A pseudospin-7/2 Bose gas with collision energies 5, 6, 0, 7: bounds for all particle numbers

N bosons share the 8 states of a pseudospin f = 7/2, such as the lowest Landau level of a sphere with 7 vortices. With n_F the number of pairs of total spin F = 1, 3, 5, 7,
H = 5 n₁ + 6 n₃ + 7 n₇.
Bound the ground-state energy E_N for every N, and the energy per pair e = lim 2E_N/N².

Bounds are rounded outwards (lower ones down, upper ones up). Gaps and percentages come from the printed numbers.

The energy per pair is linear in the fractions x_F of pairs with each F, and any condensate bounds it from above. In one Zeeman state the x_F are squared Clebsch–Gordan coefficients, and the energies are about 7 for |7/2⟩, 3.769 for |5/2⟩, 4.902 for |3/2⟩ and 4.899 for |1/2⟩. The lowest has x = (0, 0, 6/13, 7/13). Among all superpositions of two Zeeman states, the following have the two lowest interior minima. The state √p |5/2⟩ + √(1 − p) |−3/2⟩ has (49/13) p² + (701/143) (1 − p)² + (4596/1001) p(1 − p), which is at most 3.238 at p = 0.639. The state √p |5/2⟩ + √(1 − p) |−5/2⟩ has at most (49/13) p² + (49/13) (1 − p)² + 5.6487 p(1 − p), which is at most 3.297 at p = 1/2. Varying all 8 amplitudes gives e ≤ 3.238, with x ≈ (0.132, 0.054, 0.492, 0.322).

For k = 1, …, 7, the rank-k multipole's square, N + 2 Σ R_k(F) n_F with the 6j symbol R_k(F) = 8{7/2 7/2 F; 7/2 7/2 k}, isn't negative. So G_k = Σ R_k(F) x_F ≥ −1/(N − 1), which tends to 0. Minimizing over the x_F under such conditions bounds e from below. Start from e ≥ 0 at x₅ = 1, and each time impose the violated one that gains most.
1. G₂ = (85 x₁ + 5 x₃ − 55 x₅ + 49 x₇)/105 is −11/21 there. Imposing G₂ ≥ 0 gives e ≥ 1.964, at x₁ = 11/28 and x₅ = 17/28. In its place, G₁ (which was −0.048) would give 0.403 and G₃ (which was −0.013) would give 0.187.
2. G₃ = (−143 x₁ + 93 x₃ − 3 x₅ + 49 x₇)/231 is −0.251 there. Imposing G₃ ≥ 0 gives e ≥ 3.185, at x₁ = 7/60, x₅ = 133/260 and x₇ = 29/78. In its place, G₁ (which was −0.40) would give 2.841 and G₆ (which was −0.056) would give 2.331.
All 7 now hold. As Σ x_F = 1,
5 x₁ + 6 x₃ + 7 x₇ = 497/156 + (155/26) G₂ + (253/52) G₃ + (4/7) x₃,
so for every N, (497/156) N(N − 1) − (563/52) N ≤ 2E_N ≤ 3.238 N(N − 1).

Unrounded, the best condensate has G₁ ≈ 0.071, G₂ ≈ 0.0019, G₃ ≈ 0.0019, G₄ ≈ 0.27, G₅ ≈ 0.18, G₆ ≈ 0.045, G₇ ≈ 0.12. With its energy rounded up to 3.238, the excess of 0.053 over 3.185 comes from the certificate's terms (multiplier times value in the unrounded state), led by (4/7)·0.0535 for x₃ (58%), (155/26)·0.00188 for G₂ (21%) and (253/52)·0.00192 for G₃ (18%). The other 3% is rounding.

Any q of the bosons have at least the q-particle ground energy, so that energy per pair also bounds e. It can be taken for the plain H, or after subtracting the best multiples of the G_k.
q | levels | e ≥, plain | e ≥, with G_k | gap | time
2 | 4 | 0.000 | 3.185 | 4.2% | <1 ms
3 | 10 | 1.476 | 3.185 | 4.2% | 80 ms
4 | 24 | 2.025 | 3.185 | 4.2% | 0.1 s
6 | 94 | 2.501 | 3.190 | 3.8% | 0.3 s
8 | 289 | 2.696 | 3.193 | 3.6% | 0.5 s
Gaps are shares of 9/2 − 3.238, the gain over the mean pair energy. So 3.193 ≤ e ≤ 3.238, with the lower bound from the row q = 8, whose own certificate isn't printed. With the energy capped at that upper bound, the linear program proves that the optimal condensate has 0.104 ≤ x₁ ≤ 0.146 and a spin per boson, √(15.75 G₁), of 0.20 to 1.68.

At finite N, the bounds on E_N are:
N | ≥ (same certificate) | ≥ (linear program at this N) | ≤ (diagonalization) | ≤ (condensate)
6 | 15.3 | 20.3 | 37.6 | 48.6
8 | 45.8 | 49.8 | 75.6 | 90.7
9 | 65.9 | 68.8 | 99.7 | 116.6
12 | 145.3 | 145.3 | 191.2 | 213.8
16 | 295.6 | 295.6 | 358.5 | 388.6